Extinction rate of a population with dormancy

Each site of an infinite chain is empty (0) or holds a particle (active, A, or dormant, D). Strings of adjacent sites change as follows:
A → 0 at rate 1
A → D at rate 1
D → A at rate 0.5
A0 → AA and 0A → AA at rate 0.25 each
AA → AD and AA → DA at rate 1 each
Bound the gap α above the empty state: the supremum of the rates at which the mean particle number decays exponentially from every finite start.

Bounds are rounded outwards (lower ones down, upper ones up). Percentages come from the printed bounds.

Let [w] count the occurrences of a pattern w, with * for any site, and let a prime denote the expected rate of change. Empty sites can be eliminated, as in [A0] = [A] − [AA] − [AD]. Then
[A]′ = −1.5[A] + 0.5[D] − 2.5[AA] − 0.25[AD] − 0.25[DA]
[D]′ = [A] − 0.5[D] + 2[AA]
[AA]′ = 0.5[A] − 6.5[AA] + 0.25[AD] + 0.25[DA] + 0.5[A*A] − 2.5[AAA] − 0.5[ADA]
[AD]′ = 2[AA] − 2.5[AD] + 0.5[DD] + 0.25[A*D] + [AAA] − 1.25[AAD] − 0.25[ADD]
[DA]′ = 2[AA] − 2.5[DA] + 0.5[DD] + [AAA] + 0.25[D*A] − 1.25[DAA] − 0.25[DDA]
[DD]′ = [AD] + [DA] − [DD] + [AAD] + [DAA]

Lower bounds. These equations need not close. It is enough to find a combination F, at least a multiple of the particle number, with F′ ≤ −γF in every finite configuration; then α ≥ γ.
- F = 39[A] + 50[D] has F′ = −8.5[A] − 5.5[D] + 2.5[AA] − 9.75[AD] − 9.75[DA]. On the configurations A, D, AA, AD, DA, DD, −F′/F is 0.22, 0.11, 0.19, 0.27, 0.27, 0.11. In general −F′ − 0.11F = 1.71[A] + 2.5[0A] + 9.75[AD] + 12.25[DA] ≥ 0, so α ≥ 0.11.
- F = 9[A] + 12[D] − [AA] − 2[AD] − 2[DA] − 2[DD] = 7[A] + 10[D] + 2[0A] + 2[0D] + [AA] has F′ = −2[A] − 1.5[D] + 0.5[AD] + 0.5[DA] − 0.5[A*A] − 0.5[A*D] − 1.5[AAA] + 0.5[AAD] + 0.5[ADA] + 0.5[ADD] − 0.5[D*A] + 0.5[DAA] + 0.5[DDA]. On the configurations A, D, AA, AD, DA, DD, −F′/F is 0.22, 0.13, 0.24, 0.16, 0.16, 0.14. In general −F′ − 0.12F = 0.4[A] + 0.06[D] + 0.26[0A] + 0.26[A0] + 0.64[AA] + 0.24[DD] + 0.5[A0A] + 0.5[A0D] + 2[AAA] + 0.5[D0A] ≥ 0, so α ≥ 0.12.

Upper bounds. Ending the process once its particles span more than 2 sites only speeds the decay. The shapes A, D, AA, AD, DA, DD then have the generator G = [[−2.5,1,0.5,0,0,0], [0.5,−0.5,0,0,0,0], [2,0,−6.5,2,2,0], [0,1,0.5,−2.75,0,1], [0,1,0.5,0,−2.75,1], [0,0,0,0.5,0.5,−1]]. The vector f = (24, 39, 34, 42, 42, 52) has −Gf = (4, 7.5, 5, 7.5, 7.5, 10) ≤ 0.193f, so α ≤ 0.193. Widths 1, 2, 3, 5, 7 with f optimized give 0.276, 0.189, 0.160, 0.1467, 0.14515 (the last in 2 s).

An F with F′ ≥ −γF likewise gives α ≤ γ. Linear programs over the patterns up to each length, verified in integers, give:
length | α ≥ | α ≤ | seconds
1 | 0.113 | 0.220 | 0.3
2 | 0.1439 | 0.161 | 0.2
3 | 0.14487 | 0.1488 | 0.3
4 | 0.14494 | 0.1462 | 0.7
5 | 0.14495 | 0.14533 | 9

So 0.14495 ≤ α ≤ 0.14515, a width of 0.14% of the upper bound. Counts of single sites reach 78% of the upper bound.